Choosing N-representability conditions beyond P, Q and G: four empty orbitals and two lone pairs of Be₅ as a trigonal bipyramid with edges of 2.60 Å

Be₅, as a trigonal bipyramid (apexes last) with edges of 2.60 Å. We keep 4 electrons in 8 localized RHF/6-31G orbitals, and freeze the other 16. Filled in the mean field: 1 = s(Be4), 2 = s(Be5). Empty: 3 = pz(Be4), 4 = px(Be5), 5 = pz(Be5), 6 = py(Be5), 7 = outer sp(Be4) + sp(Be5), 8 = outer sp(Be4) − sp(Be5). Outer orbitals lie beyond the valence shells.

H = Σ h_pq E_pq + ½ Σ (pq|rs)(E_pq E_rs − δ_qr E_ps), where E_pq = a_p†a_q + b_p†b_q, and a and b annihilate up and down electrons. Our bounds are for this finite model, defined by these rounded integrals, with h_pq = h_qp, (pq|rs) = (qp|rs) = (rs|pq) and all others zero. Repulsion integrals under 10 were replaced by their mean field. All energies are in millihartree.
h11 = −887, h22 = −887, h33 = −693, h44 = −693, h55 = −693, h66 = −671, h77 = −297, h88 = −270, h12 = 57, h16 = 25, h17 = 62, h18 = 32, h26 = −44, h27 = 67, h28 = −24, h35 = 20, h67 = −16, h68 = 25, h78 = −7
(11|11) = 312, (11|22) = 147, (11|33) = 327, (11|44) = 135, (11|55) = 135, (11|66) = 153, (11|77) = 189, (11|88) = 222, (22|22) = 312, (22|33) = 135, (22|44) = 327, (22|55) = 327, (22|66) = 324, (22|77) = 225, (22|88) = 184, (33|33) = 371, (33|44) = 122, (33|55) = 123, (33|66) = 140, (33|77) = 188, (33|88) = 225, (44|44) = 371, (44|55) = 332, (44|66) = 331, (44|77) = 229, (44|88) = 182, (55|55) = 371, (55|66) = 331, (55|77) = 229, (55|88) = 182, (66|66) = 372, (66|77) = 232, (66|88) = 188, (77|77) = 217, (77|88) = 202, (88|88) = 210
(12|12) = 10, (13|13) = 63, (16|16) = 18, (17|17) = 17, (18|18) = 20, (24|24) = 63, (25|25) = 63, (26|26) = 57, (27|27) = 24, (28|28) = 13, (38|38) = 10, (45|45) = 19, (46|46) = 19, (47|47) = 11, (56|56) = 19, (57|57) = 11, (67|67) = 19, (68|68) = 13, (78|78) = 112
(11|16) = 35, (11|17) = −36, (11|18) = −32, (11|26) = 22, (11|27) = −13, (11|68) = −14, (11|78) = 88, (22|16) = −37, (22|17) = −13, (22|27) = −41, (22|28) = 24, (22|67) = 27, (22|68) = −25, (22|78) = −87, (33|16) = 41, (33|17) = −39, (33|18) = −36, (33|26) = 22, (33|27) = −12, (33|68) = −14, (33|78) = 100, (44|16) = −41, (44|17) = −12, (44|27) = −46, (44|28) = 27, (44|67) = 29, (44|68) = −25, (44|78) = −99, (55|16) = −41, (55|17) = −12, (55|27) = −46, (55|28) = 27, (55|67) = 29, (55|68) = −25, (55|78) = −99, (66|16) = −45, (66|17) = −15, (66|26) = 21, (66|27) = −45, (66|28) = 27, (66|67) = 32, (66|68) = −30, (66|78) = −90, (77|12) = 10, (77|17) = −22, (77|18) = −13, (77|26) = −14, (77|27) = −31, (77|28) = 14, (77|67) = 18, (77|68) = −21, (77|78) = −23, (88|12) = 10, (88|17) = −25, (88|18) = −18, (88|27) = −22, (88|68) = −16, (88|78) = 26
(12|26) = −15, (13|36) = 15, (16|78) = 40, (17|18) = 16, (17|78) = −13, (18|78) = −16, (24|47) = −10, (25|57) = −10, (26|78) = 26, (27|28) = −16, (27|67) = −17, (27|68) = 15, (27|78) = 15, (28|67) = 14, (28|68) = −10, (28|78) = −14, (67|68) = −13, (67|78) = −19

How cheaply can we bound the energy E of the lowest singlet to within 0.07? The variational 2-RDM (two-electron reduced density matrix) lower bound, or bootstrap, is a semidefinite program. Its unknowns are the one- and two-body moments (expectation values), and it minimizes ⟨H⟩ under conditions that the true state meets. The moments that it finds, the minimizer, need not be those of any state. They can be taken real, and averaged over spin rotations and the changes of orbitals' signs that leave H unchanged. We start with the sum rules ⟨N⟩ = 4, ⟨E_pq N⟩ = 4⟨E_pq⟩ and ⟨S²⟩ = 0, and with ⟨O†O⟩ ≥ 0 for every O that removes two electrons (the P condition), adds two (Q) or moves one (G). At each step we try further conditions, going on to larger ones, up to a limit, if none gains much. We shortlist them by their results, and from that list keep the cheapest that meets the target, or else the cheapest that gains at least two thirds as much as the best.

For orbital 1, say, α1 = a1†a1, β1 = b1†b1, α1′ = 1 − α1, n1 = E11, m1 = 2 − n1, S1 is its spin, and s1 and d1 project on single and double occupation. A configuration lists the number of electrons in each orbital. The upper bound comes from a truncated configuration-interaction (CI) trial state, here CI with at most two singly occupied orbitals, at −2390.645. Its main configurations, with their weights rounded down, are 22000000 93.0%, 02200000 2.1%, 20002000 1.7%, 20020000 1.7%, 20000200 0.94%, 02000011 0.04%. We build several such states with the help of full CI, which is affordable here, and pick one with a small error. Full CI also guides the search, by showing how much is left to gain. Numbers are computed in floating point unless they are called proved. Proved bounds are rounded outwards. Unproved energies and gains can be off by 1 in their last digit, as we round them so that they add up. Working uses the printed numbers, an expectation value given without working uses the unrounded moments, and a 0 may be a small number rounded.

Step 1. P, Q and G give −2391.566, which leaves a gap of 0.921. We show a few of the moments, rounded, in units of 10⁻⁴. We mostly pick ones that differ a lot from the trial state's, or that a test below depends on.
moment | meaning | trial state | minimizer
m1m2 | holes in s(Be4) times holes in s(Be5) | 56 | 529
m1n3 | holes in s(Be4) times electrons in pz(Be4) | 904 | 953
m1n6 | holes in s(Be4) times electrons in py(Be5) | 23 | 344
m2n3 | holes in s(Be5) times electrons in pz(Be4) | 52 | 466
n3n6 | electrons in pz(Be4) times electrons in py(Be5) | 10 | 288
E61 | an electron from s(Be4) to py(Be5) | 124 | 11
E63² | a pair from pz(Be4) to py(Be5) | 48 | 89
Against the trial state, the minimizer changes the terms of H that move no electrons by +2.00. Among the others, it saves most on moving an electron from s(Be4) to py(Be5) (−1.13), then a pair from s(Be4) to py(Be5) (−0.65), then a pair from s(Be4) to pz(Be4) (−0.37).
With K = n3 + n4 + n5 + n6 + n7 + n8 electrons excited, ⟨K(K − 1)⟩/⟨K⟩ would be 1 for double excitations alone. It is 1.06 in the trial state and 1.69 in the minimizer, whose excitations come in larger bunches.

Erdahl's T1 condition is ⟨O†O + OO†⟩ ≥ 0 for any sum O of products of three annihilators. The three-body terms cancel. T2 is like T1, but for products of a creator followed by two annihilators. The negative eigenvalues of the whole T1 matrix, over spin orbitals, add up to −220 in those units, with most weight on products of the orbitals 116 (42%), 113 (14%), 133 (10%) and 136 (10%). Those of T2 add up to −3417, led by 3†16 (9%), 6†35 (5%), 5†16 (5%) and 3†13 (5%).

To find the numbered tests, we scan thousands of simple inequalities at the minimizer, and pick a few that it breaks, favouring short ones with a large estimated gain.

(1) This tests the amplitude for moving a pair from pz(Be5) to py(Be5) with the T2 operators u = b6†a3a5, v = b5†a3a6 and w = b3†a5a6, writing (u,v) for ⟨u†v + vu†⟩.
(u,u) = ⟨α3α5β6′ + α3′α5′β6⟩ = ⟨β6 + α3α5 − α3β6 − α5β6⟩ = 115 + 8 − 72 − 2 = 49
(v,v) = ⟨α3β5′α6 + α3′β5α6′⟩ = ⟨β5 − α3β5 + α3α6 − β5α6⟩ = 183 − 11 + 72 − 2 = 242
(w,w) = ⟨β3′α5α6 + β3α5′α6′⟩ = ⟨β3 − β3α5 − β3α6 + α5α6⟩ = 243 − 11 − 72 + 3 = 163
(u,v) = ⟨−a6†b6†b5a5⟩ = −135
(u,w) = ⟨a6†b6†b3a3⟩ = 45
(v,w) = ⟨−a5†b5†b3a3⟩ = 11
For O = 3u + 2v − w, (O,O) = 9(49) + 4(242) + 163 + 12(−135) − 6(45) − 4(11) = −362, which is impossible. The trial state gives 139. Mixing in 362/501 ≈ 72% of the trial state would repair it, so alone it can close at most that much of the gap.

(2) This tests the amplitude for moving an electron from s(Be4) to py(Be5) with the T1 operators u = a1b1a3, v = a1a3b6 and w = b1a3a6.
(u,u) = ⟨α1β1α3 + α1′β1′α3′⟩ = ⟨α3 + α1′β1′ − α1′α3 − β1′α3⟩ = 243 + 255 − 238 − 238 = 22
(v,v) = ⟨α1α3β6 + α1′α3′β6′⟩ = ⟨α1′ − α1′α3 − α1′β6 + α3β6⟩ = 264 − 238 − 86 + 72 = 12
(w,w) = ⟨β1α3α6 + β1′α3′α6′⟩ = ⟨β1′ − β1′α3 − β1′α6 + α3α6⟩ = 264 − 238 − 86 + 72 = 12
(u,v) = ⟨b6†b1α1′ − b6†b1α3⟩ = 8 − (−14) = 22
(u,w) = ⟨−a6†a1β1′ + a6†a1α3⟩ = −8 + (−9) = −17
(v,w) = ⟨−a1†b6†b1a6⟩ = 0
For O = u − v + w, (O,O) = 22 + 12 + 12 − 2(22) + 2(−17) − 2(0) = −32, which is impossible. The trial state gives 42. So alone it can close at most 32/74 ≈ 43% of the gap.

T2′ extends T2 by letting each of its two squares add its own single annihilators, on any of the same orbitals, to O. Braces limit O to some orbitals. Three sets in braces give the orbitals for each of O's three factors. Doublet or quartet limits O to that spin. We can ask that a few orbitals have a positive reduced density matrix, with only the electron numbers and spins that the other orbitals can complete. Its higher moments are new unknowns, shared with any other condition on those orbitals. A triangle inequality says that the probabilities of an occupation pattern on three spin orbitals and of its opposite have a nonnegative sum.
A condition's cost is its number of Lagrange multipliers: one for an equation or inequality, and r(r + 1)/2 for each spin block with r rows, which makes 6304 for P, Q and G. Its least eigenvalue is that of its matrix at the current minimizer, in the moments' units, with a row for each distinct product of operators. Its gain is the rise in the bound when we add it and solve again. A density matrix has a row for each allowed state. Higher moments are chosen to make the least eigenvalue as large as possible, even where kept conditions share them.
To search for good orbitals for a type of condition, we estimate the gains of many choices, solve with up to three of the most promising, and list the best. Other candidates may just take the orbitals of a numbered test. In all we solve with 14 conditions, and list 9.
condition | cost | least eigenvalue | gain
(2) alone | 1 | – | 0.025
(1) alone | 1 | – | 0.053
density matrix of {1,3,6} | 91 | −7.8 | 0.179
density matrix of {1,2,6} | 91 | −9.9 | 0.476
quartet T1 on {1,2,3,4,5,6} | 210 | 6.7 | 0.000
T1 on {1,2,3,6} | 220 | −38 | 0.130
T2′ on {1,2,6} | 606 | −67 | 0.386
all triangle inequalities | 1120 | −0.71 | 0.005
T2′ on {1,2,3,5,6}†{1,2}{1,2,3} | 1395 | −51 | 0.344
We keep the density matrix of {1,2,6}, and the gap falls to 0.445.

Step 2. The unit is now 10⁻⁵.
moment | meaning | trial state | minimizer
d7 | orbital 7 doubly occupied | 49 | 62
m1m2 | holes in s(Be4) times holes in s(Be5) | 559 | 4396
m2n3 | holes in s(Be5) times electrons in pz(Be4) | 520 | 3884
E61² | a pair from s(Be4) to py(Be5) | −2931 | −4539
E76n8 | an electron from py(Be5) to orbital 7, times electrons in orbital 8 | −7 | 10
⟨K(K − 1)⟩/⟨K⟩ is 1.57, against 1.06 in the trial state.

The negative eigenvalues of T1 add up to −476, led by 113 (35%), 225 (21%), 224 (16%) and 133 (9%). Those of T2 add up to −12664, led by 3†13 (7%), 4†24 (5%), 3†33 (4%) and 2†22 (3%).

(3) This tests the amplitude for moving an electron from py(Be5) to orbital 7 with the T2 operators u = b7†a7a8, v = b7†a2a7 and w = b7†a6a8.
(u,u) = ⟨α7β7′α8 + α7′β7α8′⟩ = ⟨β7 − α7β7 + α7α8 − β7α8⟩ = −2, which is already impossible
(v,v) = ⟨α2α7β7′ + α2′α7′β7⟩ = ⟨α7 − α2′α7 + α2′β7 − α7β7⟩ = 31
(w,w) = ⟨α6β7′α8 + α6′β7α8′⟩ = ⟨β7 − α6β7 + α6α8 − β7α8⟩ = 54
(u,v) = ⟨−a8†a2α7 + a8†a2β7⟩ = −6
(u,w) = ⟨−a7†a6β7 + a7†a6α8⟩ = 12
(v,w) = ⟨a6†a8†a7a2⟩ = 4
For O = 5u + v − w, (O,O) = 25(−2) + 31 + 54 + 10(−6) − 10(12) − 2(4) = −153, which is impossible. The trial state gives 55.

We solve with 13 conditions, and list 8.
condition | cost | least eigenvalue | gain
(3) with any coefficients | 6 | −6.2 | 0.004
T2 on {1,2,3} | 423 | −324 | 0.049
density matrix of {2,6,7,8} | 507 | −1.8 | 0.014
density matrix of {1,2,3,5} | 507 | −51 | 0.191
T2′ on {1,2,6} | 606 | 0.11 | 0.000
T1 on {1,3,6,7,8} | 875 | −26 | 0.022
T2′ on {1,2,3}†{1,3}{1,2,3,5} | 1110 | −469 | 0.067
doublet T1 on {1,3}{1,2,6,7,8}{2,3,6,7,8} | 1275 | −84 | 0.062
The last addition has cut the gain of T2′ on {1,2,6} from 0.386 to 0.000. We keep the density matrix of {1,2,3,5}, and the gap falls to 0.254.

Step 3.
moment | meaning | trial state | minimizer
d4 | px(Be5) doubly occupied | 1775 | 1783
m1m2 | holes in s(Be4) times holes in s(Be5) | 559 | 1196
m1n4 | holes in s(Be4) times electrons in px(Be5) | 225 | 681
S4·S7 | spin correlation of px(Be5) and orbital 7 | 0 | 8
E61² | a pair from s(Be4) to py(Be5) | −2931 | −4068

The negative eigenvalues of T1 add up to −228, led by 113 (48%), 133 (16%), 225 (14%) and 224 (8%). Those of T2 add up to −4290, led by 5†16 (3%), 6†35 (3%), 6†16 (3%) and 5†14 (2%).

(4) The spin of orbital 7 can couple to px(Be5) only while that holds one electron, and S4·S7 is −¾ in a singlet and ¼ in a triplet. So S4·S7 ≤ ¼ s4.
⟨¼ s4 − S4·S7⟩ = ¼(10) − 8 = −5.5, which is impossible. The trial state gives 0.

We solve with 15 conditions, and list 10.
condition | cost | least eigenvalue | gain
density matrix of {4,7} | 15 | −2.7 | 0.001
(4) for every choice of orbitals | 56 | – | 0.001
density matrices of all pairs | 420 | −2.7 | 0.001
T2 on {2,7,8} | 423 | −5.2 | 0.005
quartet T1 on {1,2,3,4,5,6,7} | 630 | 56 | 0.000
T1 on {1,3,6,7,8} | 875 | −39 | 0.056
T2′ on {1,2,3}†{1,3}{1,2,3,5} | 1110 | 3.8 | 0.000
all triangle inequalities | 1120 | −1.8 | 0.000
T2′ on {5,6}†{1,3,5}{1,6,8} | 1126 | −26 | 0.004
doublet T1 on {1,3}{1,3,6,7,8}{3,5,6,7,8} | 1176 | −47 | 0.090
The last addition has raised the gain of T1 on {1,3,6,7,8} from 0.022 to 0.056. We keep doublet T1 on {1,3}{1,3,6,7,8}{3,5,6,7,8}, and the gap falls to 0.164.

Step 4.
moment | meaning | trial state | minimizer
d4 | px(Be5) doubly occupied | 1775 | 1782
m1m2 | holes in s(Be4) times holes in s(Be5) | 559 | 1079
m1n4 | holes in s(Be4) times electrons in px(Be5) | 225 | 623
S4·S7 | spin correlation of px(Be5) and orbital 7 | 0 | 8
E61 | an electron from s(Be4) to py(Be5) | 1239 | 1160
Against the trial state, the minimizer changes the terms of H that move no electrons by +0.553. Among the others, it saves most on moving an electron from s(Be4) to py(Be5) (−0.103), then an electron from s(Be4) to s(Be5) (−0.096), then a pair from s(Be4) to orbital 7 (−0.067).

The negative eigenvalues of T1 add up to −103, led by 133 (38%), 113 (30%), 118 (15%) and 117 (5%). Those of T2 add up to −3928, led by 4†27 (3%), 4†28 (3%), 5†16 (3%) and 4†24 (3%).

(5) W = S3·S4 − 2 S4·S7 vanishes unless px(Be5) has an unpaired electron. If only orbital 3 has one too, W ≥ −¾, and if only 7 has, W ≥ −½. If both have, W is −¼ in the quartet and ¼ ± ½√7 in the doublets. So, rounding down, W ≥ −(9/8) s4.
⟨(9/8) s4 + S3·S4 − 2 S4·S7⟩ = (9/8)(9) + (−10) − 2(8) ≈ −15.9, which is impossible. The trial state gives 0.

(6) X = α4 + β7 + β8 − β4 − α7 takes integer values, so X(X − 1) ≥ 0.
⟨½X(X − 1)⟩ = ⟨β4 + α7 − α4β4 − α4α7 + β4α7 + α4β7 − β4β7 + α4β8 − β4β8 − α7β7 − α7β8 + β7β8⟩ = 1786 + 94 − 1782 − 31 + 26 + 26 − 31 + 35 − 31 − 60 − 39 + 3 = −4, which is impossible. The trial state gives 2.9.

We solve with 19 conditions, and list 12. From a long list like this one we also drop some at random, but never the best of all.
condition | cost | least eigenvalue | gain
(5) alone | 1 | – | 0.002
density matrix of {4,7,8} | 91 | −1.1 | 0.004
density matrix of {2,7,8} | 91 | −0.80 | 0.007
T1 on {1,2,3,4} | 220 | 68 | 0.000
(6) for every choice of orbitals | 336 | – | 0.000
density matrices of all pairs | 420 | −3.0 | 0.002
T2 on {2,7,8} | 423 | −6.1 | 0.005
density matrix of {1,2,4,6} | 507 | −4.6 | 0.034
T2′ on {2,7,8} | 606 | −6.1 | 0.005
density matrices of {1,2,4,6} and {1,3,5,6} | 1014 | −4.6 | 0.059
T1 on {1,2,3,6,7,8} | 2695 | −17 | 0.003
T2 on {5,6}†{1,6,7,8}{2,3,5,6,8} | 3223 | −24 | 0.007
We keep the density matrices of {1,2,4,6} and {1,3,5,6}, and the gap falls to 0.105.

Step 5. The unit is now 10⁻⁶.
moment | meaning | trial state | minimizer
d4 | px(Be5) doubly occupied | 17752 | 17773
n3n4 | electrons in pz(Be4) times electrons in px(Be5) | 1585 | 392
S2·S3 | spin correlation of s(Be5) and pz(Be4) | 0 | −215
S4·S8 | spin correlation of px(Be5) and orbital 8 | 0 | −37
E21 | an electron from s(Be4) to s(Be5) | −12235 | −12992

The negative eigenvalues of T1 add up to −832, led by 118 (36%), 113 (27%), 117 (17%) and 133 (8%). Those of T2 add up to −33666, led by 7†34 (6%), 7†36 (3%), 8†34 (3%) and 6†17 (3%).

(7) This tests the amplitude for moving an electron from s(Be5) to orbital 7 with the T2 operators u = b4†a4b7 and v = b4†b2a4.
(u,u) = ⟨α4β4′β7 + α4′β4β7′⟩ = ⟨β4 − α4β4 + α4β7 − β4β7⟩ = 17777 − 17773 + 136 − 159 = −19, which is already impossible
(v,v) = ⟨β2α4β4′ + β2′α4′β4⟩ = ⟨α4 − β2′α4 + β2′β4 − α4β4⟩ = 17777 − 17641 + 17641 − 17773 = 4
(u,v) = ⟨−b7†b2α4 + b7†b2β4⟩ = −11 + (−1) = −12
For O = 3u + v, (O,O) = 9(−19) + 4 + 6(−12) = −239, which is impossible. The trial state gives 0.

(8) X = α4 + α8 − β4 takes integer values, so X(X − 1) ≥ 0.
⟨½X(X − 1)⟩ = ⟨β4 − α4β4 + α4α8 − β4α8⟩ = 17777 − 17773 + 150 − 175 = −21, which is impossible. The trial state gives 0.

We solve with 20 conditions, and list 12.
condition | cost | least eigenvalue | gain
(7) alone | 1 | – | 0.002
density matrix of {4,8} | 15 | −5.2 | 0.001
density matrix of {2,4,7} | 91 | −6.0 | 0.002
density matrices of all pairs | 420 | −16 | 0.002
density matrix of {1,6,7,8} | 507 | −27 | 0.018
density matrix of {1,2,4,6} | 507 | 0 | 0.000
quartet T1 on {1,2,3,4,5,6,7} | 630 | 408 | 0.000
T1 on {1,3,5,6,7,8} | 2695 | −30 | 0.001
T2 on {5,6,7,8}†{1,3,5,6}{1,3,7,8} | 7706 | −294 | 0.005
T2 on {4,6,7,8}†{2,3,6,7}{1,4,6,7,8} | 12786 | −306 | 0.010
all of T1 | 15792 | −218 | 0.012
T2′ on {1,2,3,6,7,8}†{2,3,6,7,8}{1,2,3,6,7,8} | 28848 | −518 | 0.041
We keep T2′ on {1,2,3,6,7,8}†{2,3,6,7,8}{1,2,3,6,7,8}, and the gap falls to 0.064.

These five additions cost 31636, and meet the target. Leaving out each addition in turn would lose 0.000, 0.023, 0.018, 0.039 and 0.041. So the density matrix of {1,2,6}, the costliest that the target can spare, could now be dropped, which would save 91 and leave a gap of 0.064. For comparison, P, Q and G would leave 0.509 with all of T1 at a cost of 15792, or 0.029 with all of T2′ at a cost of 164856.

For the conditions that we kept, the Lagrange multipliers write H as a constant plus terms with nonnegative expectation values (a sum-of-squares certificate, too long to print). Rounding them and the trial state, checking in exact arithmetic and rounding the result outwards proves −2390.710 ≤ E ≤ −2390.645.
Evaluating the certificate in the trial state shows where the remaining gap is, rounded so as to add up: 0.007 in P, 0.009 in Q, 0.001 in the density matrix of {1,2,6}, 0.012 in the density matrix of {1,2,3,5}, 0.005 in doublet T1 on {1,3}{1,3,6,7,8}{3,5,6,7,8}, 0.011 in the density matrices of {1,2,4,6} and {1,3,5,6} and 0.019 in T2′ on {1,2,3,6,7,8}†{2,3,6,7,8}{1,2,3,6,7,8}. The other condition has under 0.001. Full CI gives −2390.666, so 0.021 of the gap is the trial state's own error.